Chiral Rabi model with a Kerr term and a cross-Kerr term: bounds on ⟨σz⟩

A doublet (σz = ±1, σ₊ = σ₋† = |↑⟩⟨↓|) couples to untruncated oscillators a and b. In units of a's quantum,
H = a†a + 0.75b†b + 1.5σz + 0.02a†²a² + 0.25a†a b†b + 1.5(aσ₊ + a†σ₋) + 1.5(b†σ₊ + bσ₋).
Enclose ⟨σz⟩ in the lowest of the states that H connects to |0,0,↓⟩ (no quanta in a, none in b).

Bounds are rounded outwards (lower ones down, upper ones up), and pivots are rounded down. Widths come from the printed numbers.

aσ₊ annihilates |0,0,↓⟩, and b†σ₊ and a†σ₋ alternately generate |0,0,↓⟩, |0,1,↑⟩, |1,1,↓⟩, |1,2,↑⟩, |2,2,↓⟩, …. In this chain d(n) = ⟨n|H|n⟩ and β(n) = ⟨n−1|H|n⟩², counting sites from 0.
|j,j,↓⟩: d(2j) = j + 0.75j − 1.5 + 0.02j(j−1) + 0.25j² = 0.27j² + 1.73j − 1.5, β(2j) = 2.25j.
|j,j+1,↑⟩: d(2j+1) = j + 0.75(j+1) + 1.5 + 0.02j(j−1) + 0.25j(j+1) = 0.27j² + 1.98j + 2.25, β(2j+1) = 2.25(j+1).
Thus d = −1.5, 2.25, 0.5, 4.5, 3.04, 7.29, 6.12, 10.62, … and β = 0, 2.25, 2.25, 4.5, 4.5, 6.75, 6.75, 9, ….

The lowest state is a trial state for H + εσz, whose lowest level therefore obeys E(ε) ≤ E(0) + ε⟨σz⟩. So E(0) is needed from above, and E(±ε) from below. The state ψ = (200, −92, 73, −27, 13, −4, 1) has Σψ² = 54708 and Σdψ² = −60000 + 19044 + 2664.5 + 3280.5 + 513.76 + 116.64 + 6.12 = −34374.48, and the links subtract 2(18400√2.25 + 6716√2.25 + 1971√4.5 + 351√4.5 + 52√6.75 + 4√6.75) ≥ 85490.3, so ⟨H⟩ ≤ (−34374.48 − 85490.3)/54708 ≤ −2.1909. Its own value of σz, (−40000 + 8464 − 5329 + 729 − 169 + 16 − 1)/54708 ≈ −0.663, is no bound.

For ε = 0.05, d(2j) = 0.27j² + 1.73j − 1.55 and d(2j+1) = 0.27j² + 1.98j + 2.3. For any weight q > 0, a link can lower the energy by at most qψ(n)² + (β/q)ψ(n−1)², by a completed square. So H ≥ diag R, with R(n) = d(n) − q(n) − β(n+1)/q(n+1) and q(0) = 0. The weights q(2j) = 2j and q(2j+1) = 2(j+1) give
R(2j) = 0.27j² + 1.73j − 1.55 − 2j − 1.125 = 0.27j² − 0.27j − 2.675,
R(2j+1) = 0.27j² + 1.98j + 2.3 − 2(j+1) − 1.125 = 0.27j² − 0.02j − 0.825.
Beyond site 6, R(n) ≥ R(8) = 0.565 ≥ x = −2.2246, so there the pivots of H − x, eliminated inwards by p(n) = d(n) − x − β(n+1)/p(n+1), are at least q(n). From q(7) = 8, rounding down:
p(6): 8.2946 − 9/8 → 7.1696
p(5): 9.5646 − 6.75/7.1696 → 8.6231
p(4): 5.2146 − 6.75/8.6231 → 4.4318
p(3): 6.7746 − 4.5/4.4318 → 5.7592
p(2): 2.6746 − 4.5/5.7592 → 1.8932
p(1): 4.5246 − 2.25/1.8932 → 3.3361
p(0): 0.6746 − 2.25/3.3361 → 0.0001
All are positive, so E(0.05) ≥ −2.2246.

For ε = −0.05, d(2j) = 0.27j² + 1.73j − 1.45 and d(2j+1) = 0.27j² + 1.98j + 2.2. The same q gives R(2j) = 0.27j² − 0.27j − 2.575 and R(2j+1) = 0.27j² − 0.02j − 0.925. Beyond site 6, R(n) ≥ R(8) = 0.665 ≥ x = −2.1584, and from q(7) = 8:
p(6): 8.3284 − 9/8 → 7.2034
p(5): 9.3984 − 6.75/7.2034 → 8.4613
p(4): 5.2484 − 6.75/8.4613 → 4.4506
p(3): 6.6084 − 4.5/4.4506 → 5.5973
p(2): 2.7084 − 4.5/5.5973 → 1.9044
p(1): 4.3584 − 2.25/1.9044 → 3.1769
p(0): 0.7084 − 2.25/3.1769 → 0.0001
So E(−0.05) ≥ −2.1584.

Hence ⟨σz⟩ ≥ (−2.2246 + 2.1909)/0.05 = −0.674 and ⟨σz⟩ ≤ (−2.1909 + 2.1584)/0.05 = −0.65. With more digits in the energies:
last site kept | ε | lower | upper | width/range of σz
3 | ±0.1 | −0.80 | −0.52 | 0.14
3 | ±0.01 | −1.92 | 0.60 | 1.3
3 | ±0.001 | −13.3 | 12.0 | 13
6 | ±0.1 | −0.675 | −0.648 | 0.014
6 | ±0.01 | −0.6670 | −0.6572 | 0.0049
6 | ±0.001 | −0.698 | −0.626 | 0.036
10 | ±0.1 | −0.675 | −0.648 | 0.014
10 | ±0.01 | −0.6634 | −0.6607 | 0.0014
10 | ±0.001 | −0.66221 | −0.66194 | 1.4e-4

The curvature −E″(0) ≈ 0.26 adds about 0.26|ε| to the width at small ε, while errors in the energies are divided by |ε|. From the row with last site 10 and ε = ±0.001, −0.66221 ≤ ⟨σz⟩ ≤ −0.66194.